Certifying the spin gap of a triangular prism in the Hubbard model

The six sites have one orbital each, and the nine bonds are 1–2–3, 4–5–6, 1–3, 1–4, 2–5, 3–6 and 4–6. The Hamiltonian is H = −t Σ hᵢⱼ + U Σ nᵢ↑nᵢ↓, where hᵢⱼ = Σσ (c†ᵢσ cⱼσ + h.c.) hops along a bond. Here t = 1 and U = 8, so energies are in units of t.

For six electrons in this finite lattice model, E(S) is the lowest energy with total spin S. Which spin lies lowest, and by how much?

Bounds are rounded outwards (lower ones down, upper ones up, after a tiny safety margin that can shift even round values). Gaps and percentages come from the rounded numbers.

The one-electron levels are −3, −1, 0 (twice) and 2 (twice), so six free electrons leave an open shell, with two in the two orbitals at 0. That level is spanned by |1⟩ − |2⟩ + |4⟩ − |5⟩ and |1⟩ − |3⟩ + |4⟩ − |6⟩. The odd ring on sites 4, 5 and 6 puts the graph outside Lieb's theorem.

S | multiplets | free electrons | E(S) ≤ (numerical eigenvector)
0 | 175 | −8.00 | −2.310
1 | 189 | −8.00 | −2.010
2 | 35 | −5.00 | −1.259
3 | 1 | 0.00 | 0.001

The trial states suggest Δ = E(1) − E(0) ≈ 0.300, but a positive lower bound on Δ needs a lower bound on E(1) above −2.310. We minimize ⟨H⟩ over moments for which ⟨A†B⟩ is a positive semidefinite matrix, and verify the dual solution in interval arithmetic. The sector enters as ⟨A†Z⟩ = 0 for Z = Σnᵢ − 6 and the total Sᶻ − S and S⁺, which annihilate a multiplet's top state. Operators that lead to an impossible sector are set to annihilate the state. Moments are averaged over the 12 permutations of the sites that preserve H. Rung 0 draws A and B from 1, cᵢσ, nᵢ, nᵢ↑nᵢ↓, cᵢ↑cᵢ↓ and the spins Sᵢ, and each later rung adds a family, all together with adjoints, spin-rotated images and i ↔ j.

rung | added | moments | seconds | E(0) ≥ | E(1) ≥ | Δ ≥ | Δ ≤
0 | – | 20 and 33 | 0.06 | −8.001 | −8.001 | −5.691 | 5.991
1 | nᵢ↓cᵢ↑ on the 6 sites | 26 and 45 | 0.1 | −3.494 | −2.948 | −0.638 | 1.484
2 | Sᶻᵢcⱼ↑ + S⁻ᵢcⱼ↓ on the 9 bonds | 52 and 101 | 0.1 | −2.589 | −2.395 | −0.085 | 0.579
3 | Sᶻᵢcₖ↑ + S⁻ᵢcₖ↓ on the 6 pairs i, k two bonds apart | 74 and 155 | 0.2 | −2.431 | −2.249 | 0.061 | 0.421
4 | c†c and cc on all 15 pairs (the D, Q and G conditions) | 101 and 217 | 0.4 | −2.425 | −2.197 | 0.113 | 0.415
5 | nᵢcⱼ↑ on the 9 bonds | 134 and 290 | 0.7 | −2.409 | −2.176 | 0.134 | 0.399
6 | three-site density matrices, ρ ⪰ 0 on the 14 connected triples | 186 and 410 | 0.9 | −2.402 | −2.160 | 0.150 | 0.392
7 | Sᶻᵢ(nⱼ↓ − ½)cⱼ↑ + S⁻ᵢ(nⱼ↑ − ½)cⱼ↓ on the 9 bonds | 229 and 495 | 1.5 | −2.349 | −2.104 | 0.206 | 0.339
8 | the spin-½ parts of c†cc, one factor per site, on the 14 connected triples | 433 and 999 | 16 | −2.334 | −2.074 | 0.236 | 0.324

Rung 3 is the first to prove Δ > 0, and the last bracket is 29% as wide as the expected gap. For the other spins, rung 1 without the condition on S⁺ gives E(S) ≥ −1.788 for all S ≥ 2. So the ground state is a singlet, and these bounds put every other spin at least 0.236 higher. Here the sectors are small enough for verified Cholesky factorizations of H − E. With the numerical eigenvectors they give −2.3109 ≤ E(0) ≤ −2.3108 and −2.0102 ≤ E(1) ≤ −2.0101, so 0.3006 ≤ Δ ≤ 0.3008. The differences of each rung's two lower bounds, 0.546, 0.194, 0.182, 0.228, 0.233, 0.242, 0.245 and 0.260 from rung 1 on, are only estimates. At rung 8, a rotation-invariant mixture with only ⟨S²⟩ ≥ 2 has 433 moments and gives E(1) ≥ −2.135, a loss of 0.061. Keeping Sᶻ = 1 but dropping the condition on S⁺ gives −2.076, a loss of 0.002.

Some uncertified moments at rung 8, beside the symmetry-averaged trial states', are:

moment | S = 0, optimum | S = 0, trial | S = 1, optimum | S = 1, trial
⟨Sᶻ₁⟩ | 0.000 | 0.000 | 0.167 | 0.167
⟨h₁₂⟩ | 0.395 | 0.372 | 0.416 | 0.491
⟨h₁₄⟩ | 0.605 | 0.632 | 0.482 | 0.355
electrons per orbital at −3.000 | 1.656 | 1.655 | 1.622 | 1.607
electrons per orbital at −1.000 | 1.133 | 1.089 | 1.211 | 1.376
electrons per orbital at 0.000 | 1.125 | 1.146 | 1.050 | 0.962
electrons per orbital at 2.000 | 0.480 | 0.482 | 0.533 | 0.546

For other values of U the first rungs give these lower bounds on Δ.

U | E(0) ≤ | E(1) ≤ | difference | rung 1 | rung 2 | rung 3 | rung 4 | rung 5 | rung 6 | rung 7 | rung 8
−8 | −26.587 | −21.389 | 5.198 | 4.387 | 4.523 | 4.621 | 4.922 | 4.953 | 5.044 | 5.063 | 5.160
−2 | −11.764 | −10.890 | 0.874 | 0.676 | 0.735 | 0.789 | 0.859 | 0.863 | 0.867 | 0.868 | 0.872
1 | −6.603 | −6.728 | −0.125 | −0.202 | −0.162 | −0.147 | −0.129 | −0.128 | −0.127 | −0.127 | −0.126
2 | −5.412 | −5.590 | −0.178 | −0.456 | −0.306 | −0.256 | −0.202 | −0.196 | −0.187 | −0.185 | −0.179
4 | −3.726 | −3.789 | −0.063 | −0.806 | −0.394 | −0.277 | −0.192 | −0.164 | −0.138 | −0.105 | −0.076
16 | −1.271 | −1.050 | 0.221 | −0.330 | 0.040 | 0.128 | 0.146 | 0.150 | 0.155 | 0.173 | 0.179